Ground-state bootstrap of coupled anharmonic modes

On the whole of ℝ³, with ħ = 1, H = ½(p_x² + p_y² + p_z²) + V and
  V = 0.5x² + y⁴ + 2z² + 0.5xy − 2y²z.
Bound the ground energy E₀ on both sides.

Bounds, including derived ones, are rounded outwards (lower ones down, upper ones up). Widths, growth factors and percentages come from the printed numbers, and keep two significant digits.

The ground state is invariant under (x, y) → (−x, −y). The partial derivatives of V are
  V_x = x + 0.5y
  V_y = 4y³ − 4yz + 0.5x
  V_z = −2y² + 4z
Stationarity, ⟨[H, O]⟩ = 0, gives
  O = xp_x: ⟨p_x²⟩ = ⟨x²⟩ + 0.5⟨xy⟩
  O = yp_y: ⟨p_y²⟩ = 4⟨y⁴⟩ − 4⟨y²z⟩ + 0.5⟨xy⟩
  O = zp_z: ⟨p_z²⟩ = −2⟨y²z⟩ + 4⟨z²⟩
  O = p_z: −2⟨y²⟩ + 4⟨z⟩ = 0
  O = xp_y − yp_x: 4⟨xy³⟩ − 4⟨xyz⟩ + 0.5⟨x²⟩ − ⟨xy⟩ − 0.5⟨y²⟩ = 0
So E₀ = ⟨ε⟩, with ε = 3y⁴ − 5y²z + x² + xy + 4z².

Every state has ⟨O†O⟩ ≥ 0, and the ground state also has ⟨O†[H, O]⟩ ≥ 0, as O cannot lower its energy. For O = ∂_x + W, with a polynomial W, these are ⟨P⟩ ≥ 0 and ⟨N⟩ ≥ 0, where
  P = xV_x + W² − W_x, N = ½V_xx − 2WV_x + 0.5|∇W|², and likewise in the other variables.

From below:
  O = ∂_x + 0.9x + 0.2y: P₁ = 1.81x² + 0.86xy + 0.04y² − 0.9
  O = ∂_y + 0.2x + y: P₂ = 4y⁴ − 4y²z + 0.04x² + 0.9xy + y² − 1
  O = ∂_z + 2z − y²: P₃ = y⁴ − 6y²z + 8z² − 2
  ε − 0.5P₁ − 0.5P₂ − 0.5P₃ = 0.5y⁴ + 0.075x² + 0.12xy − 0.52y² + 1.95
This equals 1.78 + Σ vᵀGv, where the positive pivots of G's Gaussian elimination show that it is a sum of squares:
  v = (y², 1), G = [0.5, −0.285; −0.285, 0.17], pivots ≈ 0.50, 0.0076
  v = (x, y), G = [0.075, 0.06; 0.06, 0.05], pivots ≈ 0.075, 0.0020
Hence E₀ ≥ 1.78.

From above:
  O = ∂_x + x: N₄ = −2x² − xy + 1
  O = ∂_y + 3.2y: N₅ = −25.6y⁴ + 25.6y²z − 3.2xy + 6y² − 2z + 5.12
  O = ∂_z + 2z + 0.2y²: N₆ = 0.8y⁴ + 6.4y²z + 0.08y² − 16z² + 4
  −ε − 0.51N₄ − 0.15N₅ − 0.26N₆ + 0.02V_z = 0.632y⁴ − 0.504y²z + 0.02x² − 0.01xy − 0.9608y² + 0.16z² + 0.38z − 2.318
This equals −2.7 + Σ vᵀGv:
  v = (z, y², 1), G = [0.16, −0.252, 0.19; −0.252, 0.632, −0.4834; 0.19, −0.4834, 0.382], pivots ≈ 0.16, 0.24, 0.012
  v = (x, y), G = [0.02, −0.005; −0.005, 0.006], pivots ≈ 0.020, 0.0048
Hence E₀ ≤ 2.7.

Give weight 1 to y and weight 2 to x, z and each momentum. Both conditions, for all O up to a total weight, and stationarity, for products of two such O, form a semidefinite program in the moments. Its least and greatest ⟨H⟩ bound E₀, and its duals are checked exactly. The width between the bounds is relative to the zero-point energy, E₀ − min V ≈ 2.08.

constraints | free moments | lower | upper | width | seconds
⟨V⟩ with position moments only | 7 | −0.0079 | none | — | 0.01
weight 2, without ⟨O†[H, O]⟩ ≥ 0 | 6 | 1.84 | none | — | 0.02
weight 2 (8 operators) | 6 | 1.84 | 2.59 | 0.36 | 0.03
weight 3 (14 operators) | 15 | 2.0726 | 2.110 | 0.018 | 0.05
weight 4 (35 operators) | 33 | 2.0760612 | 2.0760731 | 5.7×10⁻⁶ | 0.2
weight 5 (56 operators) | 71 | 2.07606879 | 2.07606904 | 1.2×10⁻⁷ | 1

Trial states give E₀ ≤ 2.124 (Hartree product) and E₀ ≤ 2.07606893 (24 oscillator states a variable). The bootstrap's upper bound passes the first at weight 3.

With constraints left out at weight 4, each bound's distance from the opposite end of the best interval, [2.07606879, 2.07606893], grows by the factor in brackets:

restriction | lower | upper
momenta appear in no product | 2.0683 (×1000) | 2.48 (×94000)
no O above weight 2 mixes variables | 2.058 (×2300) | 2.134 (×13000)
⟨O†[H, O]⟩ ≥ 0 only to weight 3, stationarity kept | 2.0748 (×160) | 2.109 (×7600)
no O of weight 4 acts on y | 2.0739 (×280) | 2.087 (×2500)
no O of weight 4 acts on z | 2.07588 (×24) | 2.07665 (×130)

The same constraints bound other means. The further columns are uncertified.

mean of | certified at weight 4 | a loose optimum at weight 2, without ⟨O†[H, O]⟩ ≥ 0 | Hartree product state
z | [0.17008, 0.17011] | 0.27 | 0.16
x² | [0.52518, 0.52520] | 0.55 | 0.50
y² | [0.34017, 0.34022] | 0.53 | 0.31
z² | [0.29146, 0.29147] | 0.32 | 0.27
xy | [−0.07074, −0.07071] | −0.14 | 0 within 10⁻⁴
y²z² | [0.11908, 0.11911] | not fixed | 0.085
x²z² | [0.15470, 0.15471] | not fixed | 0.14
x⁴ | [0.82724, 0.82727] | not fixed | 0.75
p_x² | [0.48982, 0.48983] | 0.48 | 0.50

The covariance of x and y is in [−0.07074, −0.07071], so they are anticorrelated. The variance of y is at least 0.34, so the dipole sum rule makes its polarizability at least 4 × 0.34² ≥ 0.462. A Gaussian with variances 0.5, 0.29 and 0.25, centred at (0, 0, 0.15), gives E₀ ≤ 2.1414, above the best upper bound by 3.1% of the zero-point energy.